Choosing moments to bound the energy of a C₂₀H₁₄ hydrocarbon with four hexagons in the Hubbard model

The molecule is C₂₀H₁₄, with the SMILES c1ccc(-c2ccc3c(ccc4ccccc43)c2)cc1. Its 20 carbons, numbered in that order, have one π orbital each, and the 23 bonds are 1–2–…–17, 19–20, 1–20, 4–19, 5–18, 8–17, 9–18 and 12–17. The Hamiltonian is H = −t Σ hᵢⱼ + U Σ nᵢ↑nᵢ↓, where hᵢⱼ = Σσ (c†ᵢσ cⱼσ + h.c.) hops along a bond. Here t = 1 and U = 3, so energies are in units of t.

E₀ is the lowest energy of this finite lattice model with 20 π electrons. Which of nine families of constraints raise a lower bound on it most cheaply?

Bounds are rounded outwards (lower ones down, upper ones up). Unless stated otherwise, gaps and percentages come from the printed numbers.

The Hückel levels are ±2.464, ±2.203, ±1.891, ±1.544, ±1.414, ±1.159, ±1 (twice), ±0.640 and ±0.601, so 20 free electrons close a shell below a gap of 1.202, at a total of −27.83. With the interaction, the best determinant found, which breaks spin symmetry with |n↑ − n↓| up to 0.61, gives E₀ ≤ −13.454, and a matrix-product state of bond dimension 200 gives E₀ ≤ −15.766. Their difference, 2.312, serves as the correlation energy.

A ground state makes the matrix ⟨A†B⟩ positive semidefinite for A, B in any list of operators, and has ⟨A†(Σnᵢ − 20)⟩ = 0, so the least ⟨H⟩ under these conditions is a lower bound. The first list has 1, cᵢσ, nᵢ, nᵢ↑nᵢ↓, cᵢ↑cᵢ↓, the spins Sᵢ and their adjoints. Averaging over spin rotations, particle–hole conjugation and the symmetry (2↔20, 3↔19) leaves 724 unknown moments, and the bound is −27.834, which up to rounding is no better than dropping the interaction. No state has the optimal moments found. They make atom 4 empty, single and double with probabilities p₀ = 0.000, p₁ = 1.000 and p₂ = 0.000, for which Cauchy–Schwarz limits √(⟨h₃₄⟩² + ⟨h₄₅⟩² + ⟨h₄,₁₉⟩²) to √(8p₁)(√p₀ + √p₂) = 0.00, yet they have √(1.236² + 0.743² + 1.236²) = 1.90.

At atom 4 the equations of motion are
  [c₄↑, H] = −c₃↑ − c₅↑ − c₁₉↑ + 3n₄↓c₄↑,
  [n₄↓c₄↑, H] = 3n₄↓c₄↑ − (n₄↓c₃↑ − S⁻₄c₃↓ + c†₃↓c₄↑c₄↓) − (n₄↓c₅↑ − S⁻₄c₅↓ + c†₅↓c₄↑c₄↓) − (n₄↓c₁₉↑ − S⁻₄c₁₉↓ + c†₁₉↓c₄↑c₄↓).
They suggest some of these nine candidates, each taken together with adjoints, spin-rotated images and i ↔ j:
- Hubbard operators: nᵢ↓cᵢ↑ on the 20 atoms
- spin-flip hops: c†ᵢ↑cⱼ↓ on the 23 bonds
- triplet pairs: cᵢ↑cⱼ↑ on the 23 bonds
- spin-dressed electrons: Sᶻᵢcⱼ↑ + S⁻ᵢcⱼ↓ on the 23 bonds
- pair-dressed holes: c†ⱼ↓cᵢ↑cᵢ↓ on the 23 bonds
- assisted hops: Σσ (nᵢ,−σ − ½)c†ᵢσ cⱼσ on the 23 bonds
- two-site density matrices: ρ ⪰ 0 on the 23 bonds
- three-site density matrices: ρ ⪰ 0 on the 32 connected triples
- stationarity conditions: ⟨[H, A†B]⟩ = 0, true of any eigenstate, for A and B of the form cᵢ↑ or nᵢ↓cᵢ↑

Each round tries every candidate left. The table gives the share of the remaining gap that it closes, and in brackets the moments that it adds. Of those that close at least 2% and a third of the round's largest share, the best per added moment is kept. A row ends when its family is kept, and too large means over 3500 moments. We stop after six rounds. Figures for sets whose bounds aren't printed use unrounded values.

candidate | round 1 | round 2 | round 3 | round 4 | round 5 | round 6
Hubbard operators | 88% (228) | 83% (208)
spin-flip hops | 0.2% (392) | 19% (392) | 0% (392) | 6% (392)
triplet pairs | 0% (196) | 0% (196) | 0% (196) | 0% (196) | 0.1% (167) | 0% (167)
spin-dressed electrons | 0% (708) | 39% (688) | 52% (1014)
pair-dressed holes | 45% (661) | 23% (661) | 8% (987) | too large | too large | too large
assisted hops | 39% (2178) | 28% (2158) | 0% (2158) | too large | too large | too large
two-site density matrices | 30% (20)
three-site density matrices | 67% (1038) | 53% (1018) | 13% (962) | 12% (821) | 6% (763) | 4% (763)
stationarity conditions | 0% (308) | 0% (308) | 0% (225) | 0.2% (225) | 4% (196)

round | added | moments | largest block | seconds for the kept set | E₀ ≥ | gap/correlation energy
1 | two-site density matrices | 744 | 19 | 0.8 | −24.209 | 365%
2 | Hubbard operators | 952 | 36 | 0.8 | −17.165 | 61%
3 | spin-dressed electrons | 1966 | 76 | 3.4 | −16.437 | 29%
4 | spin-flip hops | 2358 | 76 | 8.2 | −16.396 | 27%
5 | stationarity conditions | 2554 | 76 | 14 | −16.373 | 26%
6 | three-site density matrices | 3317 | 76 | 34 | −16.348 | 25%

The spin-dressed electrons work together with the two-site density matrices: they raise the bound by under 0.001 in round 1, but by 3.260 in round 2. Once the Hubbard operators are in, the gain from three-site density matrices falls from 4.502 to 0.188. Leaving one family out of the final set multiplies its gap by 1.00 (two-site density matrices), 2.9 (Hubbard operators), 2.0 (spin-dressed electrons), 1.00 (spin-flip hops), 1.01 (stationarity conditions) and 1.04 (three-site density matrices).

Here are some uncertified moments of the optima found, beside the symmetry-averaged trial state's. Spin correlations are left out where the energy needn't fix them yet.

moment | round 1 | round 2 | round 6 | trial state
⟨n₁↑n₁↓⟩ | 0.063 | 0.118 | 0.130 | 0.145
⟨n₂↑n₂↓⟩ | 0.063 | 0.121 | 0.132 | 0.145
⟨n₃↑n₃↓⟩ | 0.063 | 0.115 | 0.129 | 0.145
⟨n₄↑n₄↓⟩ | 0.052 | 0.133 | 0.149 | 0.161
⟨n₅↑n₅↓⟩ | 0.053 | 0.132 | 0.149 | 0.162
⟨n₆↑n₆↓⟩ | 0.053 | 0.114 | 0.128 | 0.146
⟨n₇↑n₇↓⟩ | 0.053 | 0.115 | 0.129 | 0.145
⟨h₁₂⟩ | 1.330 | 1.145 | 1.143 | 1.165
⟨h₂₃⟩ | 1.330 | 1.179 | 1.173 | 1.187
⟨h₃₄⟩ | 1.211 | 1.052 | 1.076 | 1.111
⟨h₄₅⟩ | 0.885 | 0.795 | 0.731 | 0.664
⟨h₅₆⟩ | 1.236 | 1.020 | 1.016 | 1.035
⟨h₅,₁₈⟩ | 1.178 | 1.080 | 1.131 | 1.182
⟨h₆₇⟩ | 1.236 | 1.205 | 1.225 | 1.258
⟨S₁·S₂⟩ | – | – | −0.292 | −0.279
⟨S₂·S₃⟩ | – | – | −0.307 | −0.289
⟨S₃·S₄⟩ | – | – | −0.255 | −0.247
⟨S₄·S₅⟩ | – | – | −0.119 | −0.078
⟨S₅·S₆⟩ | – | – | −0.231 | −0.212
⟨S₅·S₁₈⟩ | – | – | −0.281 | −0.279

With the multipliers checked in interval arithmetic, the families kept give −16.348 ≤ E₀ ≤ −15.766. For other values of U, here is the bracket with the first list and Hubbard operators. Adding the spin-flip hops, triplet pairs, two-site density matrices or stationarity conditions closes under 0.5% of it in each case.

U | 1 | 2 | 4 | 8 | 16
E₀ ≤ | −23.150 | −19.120 | −13.089 | −7.333 | −3.800
E₀ ≥ | −23.375 | −19.890 | −15.006 | −9.700 | −5.452